Which solvable potential comes closest to a Coulomb potential with an exponential well in five dimensions?

In the continuum in five dimensions, H = −½∇² + V(r) in atomic units, with V(r) = −1/r − 0.5e^(−r). With n radial nodes, bound the levels (n = 0, ℓ = 0), (n = 0, ℓ = 1), (n = 1, ℓ = 0) and (n = 1, ℓ = 1) by pointwise comparison with solvable potentials. Errors, in brackets, are relative to the binding energy.

Bounds are rounded outwards (lower ones down, upper ones up). Errors and the gap come from the printed numbers.

Let U be V plus the centrifugal term. If U − W ≥ c everywhere, min–max puts each level above c plus W's level, and U − W ≤ c puts it below. Each c is proved in interval arithmetic, for rounded parameters. Only some of the forms tried are listed. On each side the last is the best, leaving aside any that barely improves on a simpler one. Errors are measured from the middle of the node count's interval.

For n = 0, ℓ = 0, U = −1/r − 0.5e^(−r) + 1/r², and a validated node count gives −0.14432 < E < −0.14431.
- The Kratzer form, W = ½[s(s − 1)/r² − b/r], has the level ½[−b²/(2n + 2s)²]. With s = 1.76 and b = 1.94: W = 0.6688/r² − 0.97/r and U − W ≥ −0.00068, tightest at r ≈ 2.2 and 22. Adding ½[−(1.94/3.52)²] ≈ −0.15188 gives E ≥ −0.1526 (5.7%).
- The Eckart form, W = ½[s(s − 1)α²/sinh²(αr) − bα coth(αr)], has the level ½[−b²/(2n + 2s)² − α²(n + s)²] if b > 2α(n + s)². With α = 0.15, s = 2 and b = 2.61: W = 0.0225/sinh²(0.15r) − 0.19575 coth(0.15r) and U − W ≥ 0.1115, tightest at r ≈ 1.9 and 5.3. Adding ½[−(2.61/4)² − 0.3²] ≈ −0.25788 gives E ≥ −0.1464 (1.4%).
- Coulomb, with s = 2 and b = 2: W = 1/r² − 1/r and U − W ≤ 0, tightest at r = ∞. Adding ½[−(2/4)²] ≈ −0.1250 gives E ≤ −0.125 (13%).
- Kratzer, with s = 2.02 and b = 2.43: W = 1.0302/r² − 1.215/r and U − W ≤ 0.04395, tightest at r ≈ 3.3. Adding ½[−(2.43/4.04)²] ≈ −0.18089 gives E ≤ −0.1369 (5.1%).
The gap is 6.6%. This is how far the two best curves lie from U:
r | 1.3 | 2.3 | 4 | 6.3 | 9.3
probability inside r | 2% | 14% | 50% | 85% | 98%
Eckart, below | 0.0070 | 0.0006 | 0.0008 | 0.0006 | 0.0076
Kratzer, above | 0.0327 | 0.0063 | 0.0012 | 0.0115 | 0.0212

For n = 0, ℓ = 1, U = −1/r − 0.5e^(−r) + 3/r², and a validated node count gives −0.056465 < E < −0.056464.
- Kratzer, with s = 2.81 and b = 1.82: W = 2.54305/r² − 0.91/r and U − W ≥ −0.004454, tightest at r ≈ 9.9. Adding ½[−(1.82/5.62)²] ≈ −0.052437 gives E ≥ −0.05690 (0.77%).
- The oscillator form, W = ½[s(s − 1)/r² + b²r²], has the level ½[b(4n + 2s + 1)]. With s = 3 and b = 0.0228: W = 3/r² + 0.00025992r² and U − W ≤ −0.12061, tightest at r ≈ 12. Adding ½[0.0228·7] ≈ 0.07980 gives E ≤ −0.0408 (28%).
- Coulomb, with s = 3 and b = 2: W = 3/r² − 1/r and U − W ≤ 0, tightest at r = ∞. Adding ½[−(2/6)²] ≈ −0.055556 gives E ≤ −0.05555 (1.6%).

For n = 1, ℓ = 0, U = −1/r − 0.5e^(−r) + 1/r², and a validated node count gives −0.06010 < E < −0.06009.
- Kratzer, with s = 1.74 and b = 1.92: W = 0.6438/r² − 0.96/r and U − W ≥ −0.00113, tightest at r ≈ 18. Adding ½[−(1.92/5.48)²] ≈ −0.06138 gives E ≥ −0.0626 (4.2%).
- Eckart, with α = 0.045, s = 1.86 and b = 2.13: W = 0.001619595/sinh²(0.045r) − 0.047925 coth(0.045r) and U − W ≥ 0.01577, tightest at r ≈ 12. Adding ½[−(2.13/5.72)² − 0.1287²] ≈ −0.07761 gives E ≥ −0.0619 (3.0%).
- Oscillator, with s = 2 and b = 0.011: W = 1/r² + 0.0000605r² and U − W ≤ −0.07419, tightest at r ≈ 20. Adding ½[0.011·9] ≈ 0.04950 gives E ≤ −0.0246 (59%).
- Coulomb, with s = 2 and b = 2: W = 1/r² − 1/r and U − W ≤ 0, tightest at r = ∞. Adding ½[−(2/6)²] ≈ −0.05556 gives E ≤ −0.0555 (7.6%).

For n = 1, ℓ = 1, U = −1/r − 0.5e^(−r) + 3/r², and a validated node count gives −0.031700 < E < −0.031699.
- Kratzer, with s = 2.85 and b = 1.91: W = 2.63625/r² − 0.955/r and U − W ≥ −0.001392, tightest at r ≈ 16. Adding ½[−(1.91/7.7)²] ≈ −0.030765 gives E ≥ −0.03216 (1.5%).
- Oscillator, with s = 3 and b = 0.00592: W = 3/r² + 0.0000175232r² and U − W ≤ −0.04908, tightest at r ≈ 31. Adding ½[0.00592·11] ≈ 0.03256 gives E ≤ −0.0165 (48%).
- Coulomb, with s = 3 and b = 2: W = 3/r² − 1/r and U − W ≤ 0, tightest at r = ∞. Adding ½[−(2/8)²] ≈ −0.031250 gives E ≤ −0.03125 (1.4%).

By these comparisons, the step from (n = 1, ℓ = 0) up to (n = 0, ℓ = 1) is between −0.0014 and 0.0064, which leaves their order open.